He⁺ beside a point charge of −3 at a separation of 1.5: a lower bound from the local energy, built term by term

An electron moves around two fixed point charges on the z axis: A, of charge 2, at z = −0.75, and B, of charge −3, at z = 0.75. Its distances are a from A and b from B. E is the ground-state energy. In atomic units, without the constant Coulomb energy between A and B,
  H = −∇²/2 + V, with V = 3/b − 2/a.
A large variational calculation gives E ≈ −0.19689 (computed), and the continuum starts at 0. The task is to prove a lower bound without a basis set.

Use the prolate spheroidal coordinates λ = 2(a + b)/3 and μ = 2(a − b)/3, and let p = λ² − μ², so that λ ≥ 1, −1 ≤ μ ≤ 1 and V = 4λ/(3p) + 20μ/(3p). The lowest state is unique and has no nodes, so it is a function of λ and μ. With Δ = ∇²,
  |∇λ|² = 16(λ² − 1)/(9p), |∇μ|² = 16(1 − μ²)/(9p), ∇λ·∇μ = 0, Δλ = 32λ/(9p), Δμ = −32μ/(9p).

The local energy of φ = exp(−S) is
  W = Hφ/φ = V + ΔS/2 − |∇S|²/2.
For any state ψ of this form, integration by parts gives ⟨ψ|H − W|ψ⟩ = ∫|∇ψ − ψ∇φ/φ|²/2 ≥ 0, so E ≥ inf W (Barta's inequality). Here S must be finite inside the region. It may have cusps, but no kink across a surface, which would add a delta function to W. W is concave in the coefficients of S, so optimizing them is a convex problem with one constraint for each configuration, and only a few constraints are active. Adding a multiple of f to S changes W at the rate Δf/2 − ∇S·∇f. It can raise the best bound by at most its coefficient times the sum of these rates, weighted by the active constraints' Lagrange multipliers. Limits are for ε → 0⁺. Where W diverges, the constraint is that its leading coefficient is not negative, and the rates are those of that coefficient. The rates use the printed coefficients. Multipliers and optimized values are only computed. The multipliers add up to 1, apart from those where W diverges, and negligible ones are left out. “Proved” means that W ≥ the bound, with its denominators cleared, was verified rigorously for all configurations by Bernstein subdivision. Proved bounds are rounded down, and the gaps and their percentages come from the bounds and E as printed.

Start with S = αλ + βμ, for which
  W = −8α²(λ² − 1)/(9p) − 8β²(1 − μ²)/(9p) + 4(4α + 3)λ/(9p) + 4(15 − 4β)μ/(9p).
With β = 1.9 and α = 1.14, E ≥ −1.19 is proved, which leaves a gap of 0.99 to the computed E.
At the optimum, the active constraints are:
  (1) λ = 1/ε + 1, μ = 0 (far away, in the midplane): W → −8α²/9, multiplier 0.68
  (2) λ = 1, μ = −0.77 (between A and B, 0.17 from A): multiplier 0.32
Constraint (1) lies on λ = 1/ε + 1, where
  W → −8α²/9.

Each new term comes from a scan of simple ones, with constants sized from the variational wave function. Every candidate in turn is added, with all the coefficients roughly optimized, and one is picked by how much of the gap it closes, with a penalty for a long Δf. The other candidates shown are sampled afterwards, favouring those that gain, but leaving out any that beat it or nearly tie. Pairs of the candidates shown are tried too, though some may be skipped. A pair is kept only if it looks clearly better than those tried that include the term picked and have no tiny coefficient. The search also tries dropping a term that it added earlier, or changing any constant in it. These tries are reported only when they are adopted.

Round 1. About 50 candidates are tried for a term γf, including these:
  f = μ³, Δf = 32(μ − 2μ³)/(3p).
  f = 1/λ, Δf = −32/(9λ³p).
  f = ln(2 + λ), Δf = (32λ/(2 + λ) − 16(λ² − 1)/(2 + λ)²)/(9p).
  f = ln(1 + λ − μ), Δf = (32(λ + μ)/(1 + λ − μ) + 16(μ² − λ²)/(1 + λ − μ)²)/(9p).
  f = ln(5 + λ + μ), Δf = (32(λ − μ)/(5 + λ + μ) + 16(μ² − λ²)/(5 + λ + μ)²)/(9p).
With all the coefficients optimized again:
  f | rates at (1), (2) | weighted sum | best γ | bound
  μ³ | 0, −4.1 | −1.3 | −0.055 | −1.10
  1/λ | 0, −4.4 | −1.4 | −0.77 | −0.56
  ln(2 + λ) | 0, 1.5 | 0.48 | 2.6 | −0.29
  ln(1 + λ − μ) | 0, 1.5 | 0.48 | 2.3 | −0.43
  ln(5 + λ + μ) | 0, 0.80 | 0.26 | 6.2 | −0.44
Keep ln(2 + λ), so that S = αλ + βμ + γ ln(2 + λ).
With γ = 2.6, β = 1.73 and α = 0.48, E ≥ −0.298 is proved, which leaves a gap of 0.10.
At the optimum, the active constraints are:
  (1) λ = 1.91, μ = −0.75 (0.87 from A): multiplier 0.86
  (2) λ = 1, μ = −0.75 (between A and B, 0.19 from A): W = −8β²/9 + 256α/63 + 64β/21 + 256γ/189 − 176/21, multiplier 0.14
Constraint (2) lies on λ = 1, where
  W = −8β²/9 + 4(12α + 4γ + 9)/(27(1 − μ²)) + 4(15 − 4β)μ/(9(1 − μ²)).

Round 2. About 45 candidates are tried for a term δf, including these:
  f = ln(2 + μ), Δf = (16(μ² − 1)/(2 + μ)² − 32μ/(2 + μ))/(9p).
  f = 1/(2 + μ), Δf = (32μ/(2 + μ)² + 32(1 − μ²)/(2 + μ)³)/(9p).
  f = 1/(3 − μ), Δf = (32(1 − μ²)/(3 − μ)³ − 32μ/(3 − μ)²)/(9p).
  f = μ⁶, Δf = 32(5μ⁴ − 7μ⁶)/(3p).
  f = μ²/(0.5 + μ²), Δf = 64(1 − 9μ² + 2μ⁴)/(9(1 + 2μ²)³(λ² − μ²)).
  f = μ⁴/λ², Δf = 32(2μ²/λ² − μ⁴/λ⁴ − 3μ⁴/λ²)/(3p).
  f = ln(2 + λ² − μ²), Δf = (64(λ² − μ² − λ⁴ + μ⁴)/(2 + λ² − μ²)² − 32(2 − 3λ² − 3μ²)/(2 + λ² − μ²))/(9p).
With all the coefficients optimized again:
  f | rates at (1), (2) | weighted sum | best δ | bound
  ln(2 + μ) | −0.084, −0.59 | −0.15 | −0.46 | −0.241
  1/(2 + μ) | 0.13, 0.93 | 0.24 | 0.25 | −0.249
  1/(3 − μ) | 0.0045, 0.032 | 0.0084 | 11 | −0.203
  μ⁶ | 1.2, 8.5 | 2.2 | 0.017 | −0.266
  μ²/(0.5 + μ²) | −0.12, −0.86 | −0.22 | −0.23 | −0.245
  μ⁴/λ² | 0.40, 3.5 | 0.83 | 0.020 | −0.283
  ln(2 + λ² − μ²) | −0.68, 2.3 | −0.26 | −0.12 | −0.272
Keep 1/(3 − μ), so that S = αλ + βμ + γ ln(2 + λ) + δ/(3 − μ).
With δ = 11.07, γ = 2.6, β = 1.0286 and α = 0.4135, E ≥ −0.2036 is proved, which leaves a gap of 0.0067.
At the optimum, the active constraints are:
  (1) λ = 1.98, μ = −0.85 (0.85 from A): multiplier 0.54
  (2) λ = 2, μ = −0.2 (1.4 from A): multiplier 0.38
  (3) λ = 1, μ = −0.86 (between A and B, 0.11 from A): multiplier 0.08

Round 3. About 45 candidates are tried for a term ηf, including these:
  f = λ/(0.5 + λ), Δf = 64(2 + λ)/(9(1 + 2λ)³(λ² − μ²)).
  f = μ⁶.
  f = ln(2 + λ²), Δf = (32(3λ² − 1)/(2 + λ²) + 64(λ² − λ⁴)/(2 + λ²)²)/(9p).
  f = 1/λ², Δf = 32(1/λ² − 3/λ⁴)/(9p).
With all the coefficients optimized again:
  f | rates at (1), (2), (3) | weighted sum | best η | bound
  λ/(0.5 + λ) | −0.10, −0.086, 1.5 | 0.033 | 0.18 | −0.1985
  μ⁶ | 0.68, 0.012, 6.9 | 0.92 | 0.00018 | −0.2034
  ln(2 + λ²) | −0.51, −0.43, 4.6 | −0.071 | −0.071 | −0.1982
  1/λ² | 0.48, 0.39, −14 | −0.71 | −0.0089 | −0.1994
Keep ln(2 + λ²), so that S = αλ + βμ + γ ln(2 + λ) + δ/(3 − μ) + η ln(2 + λ²).
With η = −0.07, δ = 11.08, γ = 2.606, β = 1.0268 and α = 0.4594, E ≥ −0.19826 is proved, which leaves a gap of 0.0014.
At the optimum, the active constraints are:
  (1) λ = 2.64, μ = −0.22 (1.8 from A): multiplier 0.522
  (2) λ = 1.35, μ = −0.85 (0.38 from A): multiplier 0.4
  (3) λ = 1.35, μ = −0.22 (0.85 from A): multiplier 0.04
  (4) λ = 1, μ = −0.85 (between A and B, 0.11 from A): multiplier 0.03
  (5) λ = 2.6, μ = −0.9 (1.3 from A): multiplier 0.008

Round 4. About 40 candidates are tried for a term ζf, including these:
  f = μ³.
  f = ln(0.2 + μ²), Δf = (32(1 − 3μ²)/(0.2 + μ²) + 64(μ⁴ − μ²)/(0.2 + μ²)²)/(9p).
  f = ln(2 + λ² − μ²).
  f = ln(5 + λ² − μ²), Δf = (64(λ² − μ² − λ⁴ + μ⁴)/(5 + λ² − μ²)² − 32(2 − 3λ² − 3μ²)/(5 + λ² − μ²))/(9p).
With all the coefficients optimized again:
  f | rates at (1), (2), (3), (4), (5) | weighted sum | best ζ | bound
  μ³ | −0.23, 0.11, −0.89, 0.43, 0.26 | −0.097 | −0.00041 | −0.19817
  ln(0.2 + μ²) | 1.4, −1.3, 5.5, −5.3, −0.34 | 0.27 | 0.0012 | −0.19795
  ln(2 + λ² − μ²) | −0.63, 0.55, −0.19, 6.1, −0.72 | 0.061 | no gain (meaning under about 1% of what is left to gain)
  ln(5 + λ² − μ²) | −0.42, 0.42, −0.053, 2.7, −0.45 | 0.024 | no gain
Keep ln(0.2 + μ²), so that S = αλ + βμ + γ ln(2 + λ) + δ/(3 − μ) + η ln(2 + λ²) + ζ ln(0.2 + μ²).
With ζ = 0.0012, η = −0.07, δ = 11.14, γ = 2.606, β = 1.0254 and α = 0.45916, E ≥ −0.19797 is proved, which leaves a gap of 0.0011.
At the optimum, the active constraints are:
  (1) λ = 1.35, μ = −0.82 (0.40 from A): multiplier 0.42
  (2) λ = 2.64, μ = −0.82 (1.4 from A): multiplier 0.32
  (3) λ = 2.62, μ = −0.05 (1.9 from A): multiplier 0.19
  (4) λ = 1, μ = −0.82 (between A and B, 0.14 from A): multiplier 0.03
  (5) λ = 1, μ = −0.05 (between A and B, 0.71 from A): multiplier 0.02
  (6) λ = 1.36, μ = −0.04 (0.99 from A): multiplier 0.02

Round 5. About 35 candidates are tried for a term κf, including these:
  f = μ²/(0.2 + μ²), Δf = (32(1 − 3μ²)/(0.2 + μ²) + 32(7μ⁴ − 5μ²)/(0.2 + μ²)² + 128(μ⁴ − μ⁶)/(0.2 + μ²)³)/(9p).
  f = μ²/(2 + μ²), Δf = 64(2 − 9μ² + μ⁴)/(9(2 + μ²)³(λ² − μ²)).
  f = μ⁴, Δf = 64(3μ² − 5μ⁴)/(9p).
  f = μ²/λ, Δf = 32(1/λ − μ²/λ³ − 3μ²/λ)/(9p).
  f = ln(10 + λ² − μ²), Δf = (64(λ² − μ² − λ⁴ + μ⁴)/(10 + λ² − μ²)² − 32(2 − 3λ² − 3μ²)/(10 + λ² − μ²))/(9p).
  f = μ⁶.
One more from the sample is left out, because its weighted sum of rates is unreliable.
With all the coefficients optimized again:
  f | rates at (1), (2), (3), (4), (5), (6) | weighted sum | best κ | bound
  μ²/(0.2 + μ²) | −0.43, −0.079, 1.5, −1.5, 10, 5.4 | 0.34 | 0.00085 | −0.19782
  μ²/(2 + μ²) | −0.17, −0.031, 0.16, −0.59, 1.1, 0.56 | −0.035 | −0.0074 | −0.19776
  μ⁴ | 1.2, 0.23, 0.0042, 4.4, 0.029, 0.0098 | 0.71 | 0.00045 | −0.19773
  μ²/λ | 0.069, 0.14, 0.12, −4.0, 2.2, 0.83 | 0.037 | no gain
  ln(10 + λ² − μ²) | 0.219, −0.278, −0.255, 1.06, 0.127, 0.0301 | −0.010 | −0.0048 | −0.19794
  μ⁶ | 2.6, 0.48, 0.000025, 9.2, 0.00017, 0.000038 | 1.5 | 0.00017 | −0.19771
Keep μ⁶, so that S = αλ + βμ + γ ln(2 + λ) + δ/(3 − μ) + η ln(2 + λ²) + ζ ln(0.2 + μ²) + κμ⁶.
With κ = 0.00017, ζ = 0.0015, η = −0.07, δ = 11.129, γ = 2.606, β = 1.027006 and α = 0.45897, E ≥ −0.19774 is proved, which leaves a gap of 0.00085.

So far, S = 0.45897λ + 1.027006μ + 2.606 ln(2 + λ) + 11.129/(3 − μ) − 0.07 ln(2 + λ²) + 0.0015 ln(0.2 + μ²) + 0.00017μ⁶
gives E ≥ −0.19774. The gap is 0.086% of the first one, and 0.43% of the binding energy. Optimized, all the terms give −0.19771, and leaving out one that was added earlier would give:
  without ln(2 + λ): −0.40
  without 1/(3 − μ): −0.240
  without ln(2 + λ²): −0.2030
  without ln(0.2 + μ²): −0.19804

The search went further. Those steps are left out, as each gained little or was not proved, but they did lead to a better bound. The best one proved is E ≥ −0.19762, which leaves a gap of 0.00073, and comes from
  S = 0.45887λ + 1.09435μ + 2.606 ln(2 + λ) + 8.923/(3 − μ) − 0.07 ln(2 + λ²) − 0.0015 ln(0.2 + μ²) + 0.0007μ⁶ + 0.43/(1.5 − μ).